Weighted clusters for the transverse-field Ising antiferromagnet on the bilayer checkerboard lattice, J = (1, 1, 1), h = 2

Spins 1/2 with Pauli matrices X, Y, Z sit on the infinite bilayer checkerboard lattice. Its 2D cell has four sites (A1 to A4), and A2(−1,0) is A2 shifted by (−1,0) cells. Each cell's 14 bonds form three symmetry classes:
class 1, J₁ = 1: A1–A2, A1–A2(−1,0), A1–A2(0,1), A1–A2(−1,1), A3–A4, A3–A4(1,0), A3–A4(0,−1), A3–A4(1,−1) (in a layer, making separate nets)
class 2, J₂ = 1: A1–A1(0,1), A2–A2(1,0), A3–A3(1,0), A4–A4(0,1) (in a layer, making chains)
class 3, J₃ = 1: A1–A4, A2–A3 (rungs, making dimers)
H = Σ J ZᵢZⱼ − h Σ Xᵢ counts each bond once, with h = 2. Bound the ground-state energy per site, e.

Bounds are rounded outwards (lower ones down, upper ones up). Unless stated otherwise, gaps and percentages come from the printed numbers.

Let z₁, z₂, z₃ be the means of ⟨ZZ⟩ over each class and x that of ⟨X⟩ over the sites. Then e = 2z₁ + z₂ + 0.5 z₃ − 2x. A site's X term anticommutes with its half of its bonds, of norm 3.5. Their squares add, so e ≥ −√(2² + 3.5²) ≥ −4.0312.

Any state bounds e from above. These repeat a unit along the given cell vectors, perhaps with commuting or disjoint gates on top, so that interval arithmetic can evaluate them on the infinite lattice.
optimized unit | repeated by | e ≤
four unentangled spins | (1,0) (0,1) | −2.1666
four spins with 14 commuting gates exp(−iθSᶻSᶻ), one a bond, in local axes | (1,0) (0,1) | −2.2845
one 16-site cluster | (2,0) (1,−2) | −2.2521
one 16-site cluster joined by four 4-site gates | (2,0) (0,2) | −2.3220

For Anderson's cluster bound, spread one cell's total couplings, 8 for z₁, 4 for z₂, 2 for z₃ and −8 for x, over the matching terms in a cluster, to make an operator W. Averaged over its symmetry copies, ⟨W⟩ = 4e in the ground state, so e ≥ λ/4 for its lowest eigenvalue λ. The weights can be tuned, and other terms added with weights that cancel over equivalent places, since neither changes that average. These are five of 38 clusters tried with tuned weights, each the best trade-off of bound and simplicity in its size range, except III, picked as a weaker contrast:
I, a class-2 bond with four of its ten neighbours: A1, A1(0,1), A2(0,1), A2(−1,1), A4, A4(0,1)
II, A1 with its seven neighbours: A1, A4, A1(0,1), A1(0,−1), A2, A2(−1,0), A2(0,1), A2(−1,1)
III, a class-3 bond with eight of its twelve neighbours: A1, A4, A2, A3, A2(−1,0), A2(0,1), A3(−1,0), A3(0,1), A2(−1,1), A3(−1,1)
IV, a tetrahedron with seven of its 16 neighbours: A1, A2, A1(0,−1), A2(−1,0), A3(−1,0), A3, A4, A4(0,−1), A2(−2,0), A1(−1,0), A1(−1,−1)
V, a class-3 bond with its twelve neighbours: A1, A4, A1(0,1), A1(0,−1), A4(0,1), A4(0,−1), A2, A3, A2(−1,0), A2(0,1), A3(−1,0), A3(0,1), A2(−1,1), A3(−1,1)

The table has certified lower bounds on e, with the number of free weights in brackets. The gap is from a row's best bound to the best trial state's energy, relative to that energy's magnitude, 2.3220.
cluster | sites | bonds by class | equal weights | tuned weights | added pair terms | added three-site terms | gap | seconds
I | 6 | 4+3+2 | −2.6396 | −2.4824 (4) | −2.4686 (8) | −2.4679 (25) | 6.3% | 0.4
II | 8 | 8+4+1 | −2.6068 | −2.4547 (5) | −2.3959 (9) | −2.3952 (21) | 3.2% | 0.9
III | 10 | 8+4+5 | −2.6369 | −2.6177 (2) | −2.6176 (4) | −2.6157 (11) | 13% | 1
IV | 11 | 12+6+4 | −2.4743 | −2.4206 (19) | −2.3747 (70) | not run | 2.3% | 14
V | 14 | 16+8+7 | −2.4391 | −2.4019 (6) | −2.3681 (20) | not run | 2.0% | 22
On V, tuned weights close 32% of the gap from −2.4391 and added pair terms 29%. The 8 sites of II beat the 10 of III by 0.2205.

Number the sites of V from 1 to 14. Each row's terms share its weight evenly.
for | terms | equal weight | mean in a ground state of that W | tuned weight
z₁ | 1–7, 1–9, 1–10, 1–13, 2–8, 2–11, 2–12, 2–14 | 4 | −0.203 | 5.2
z₁ | 3–10, 3–13, 4–7, 4–9, 5–12, 5–14, 6–8, 6–11 | 4 | −0.180 | 2.8
z₂ | 1–3, 1–4, 2–5, 2–6 | 2 | −0.203 | 2.6
z₂ | 7–9, 8–11, 10–13, 12–14 | 2 | −0.180 | 1.4
z₃ | 1–2 | 2/7 | −0.429 | 1.3
z₃ | 3–5, 4–6 | 4/7 | −0.333 | 0.2
z₃ | 7–8, 9–11, 10–12, 13–14 | 8/7 | −0.333 | 0.5
x | 1, 2 | −8/7 | 0.752 | −5.1
x | 3, 4, 5, 6 | −16/7 | 0.861 | −1
x | 7, 8, 9, 10, 11, 12, 13, 14 | −32/7 | 0.861 | −1.9
Equal weights let x be 0.752 on site 1 but 0.861 on the equivalent site 7. Tuning gives these two terms the weights −2.6 and −0.24, and both means become 0.832 in a mixture of the tuned W's lowest states. With these rounded weights, interval Cholesky factorization proves W ≥ −9.6090, so e ≥ −2.4023. The table's −2.4019 comes from a separate certificate, with the weights tuned to seven decimals.

That optimum still tells apart operators that the lattice makes equivalent. Added terms equalize the sets (a) and (b) in turn, each the best of up to four tried, using two of the 14 further free weights.
set | added terms | mean just before its turn | weight
(a) | Y₁Y₇, Y₁Y₉, Y₁Y₁₀, Y₁Y₁₃, Y₂Y₈, Y₂Y₁₁, Y₂Y₁₂, Y₂Y₁₄ | 0.146 | −0.97
(a) | Y₃Y₁₀, Y₃Y₁₃, Y₄Y₇, Y₄Y₉, Y₆Y₈, Y₆Y₁₁, Y₅Y₁₂, Y₅Y₁₄ | 0.275 | 0.97
(b) | Y₁Y₃, Y₂Y₅, Y₁Y₄, Y₂Y₆ | 0.137 | −0.49
(b) | Y₇Y₉, Y₈Y₁₁, Y₁₀Y₁₃, Y₁₂Y₁₄ | 0.286 | 0.49
The ten earlier weights are now 4.95, 3.05, 2.48, 1.52, 2, 0, 0, −6.03, −0.66, −1.31. With this rounding, W ≥ −9.4818, so e ≥ −2.3705, a gain of 0.0318. With unrounded weights, the two steps bring 60% and 40% of the gain. The table's −2.3681 comes from a separate certificate, with all 20 free weights tuned to seven decimals.

The best lower bound is the table's entry for V with added pair terms, whose certificate isn't printed. So −2.3681 ≤ e ≤ −2.3220, which is 0.1554 to 0.2015 below the unentangled state's −2.1666.
uncertified mean | optimum of cluster V | best trial state | difference × coefficient in e
z₁ | −0.1695 | −0.1517 | 0.0356
z₂ | −0.1695 | −0.1227 | 0.0468
z₃ | −0.3685 | −0.3073 | 0.0306
x | 0.8376 | 0.8711 | −0.0670
The last column adds up to 0.0460, which differs from cluster V's gap of 0.0461 owing to rounding.

Retuning cluster IV, without added terms, at other values of h gives these bounds, beside its uncertified means:
h | e ≥ | z₁ | z₂ | z₃ | x
0.5 | −1.5446 | −0.32 | −0.32 | −0.96 | 0.19
1 | −1.7126 | −0.28 | −0.28 | −0.76 | 0.50
1.5 | −2.0268 | −0.22 | −0.23 | −0.52 | 0.73
2.5 | −2.8505 | −0.17 | −0.17 | −0.30 | 0.88
3 | −3.2999 | −0.15 | −0.15 | −0.25 | 0.91
4 | −4.2310 | −0.12 | −0.12 | −0.18 | 0.95
Used as a trial state at another h, the original ground state has energy e + (−x)(h − 2), which can't be below that row's bound. Since e ≤ −2.3220, h = 4 gives x ≤ (−4.2310 + 2.3220)/(−2) ≤ 0.955 and h = 1 gives x ≥ (−1.7126 + 2.3220)/1 ≥ 0.609.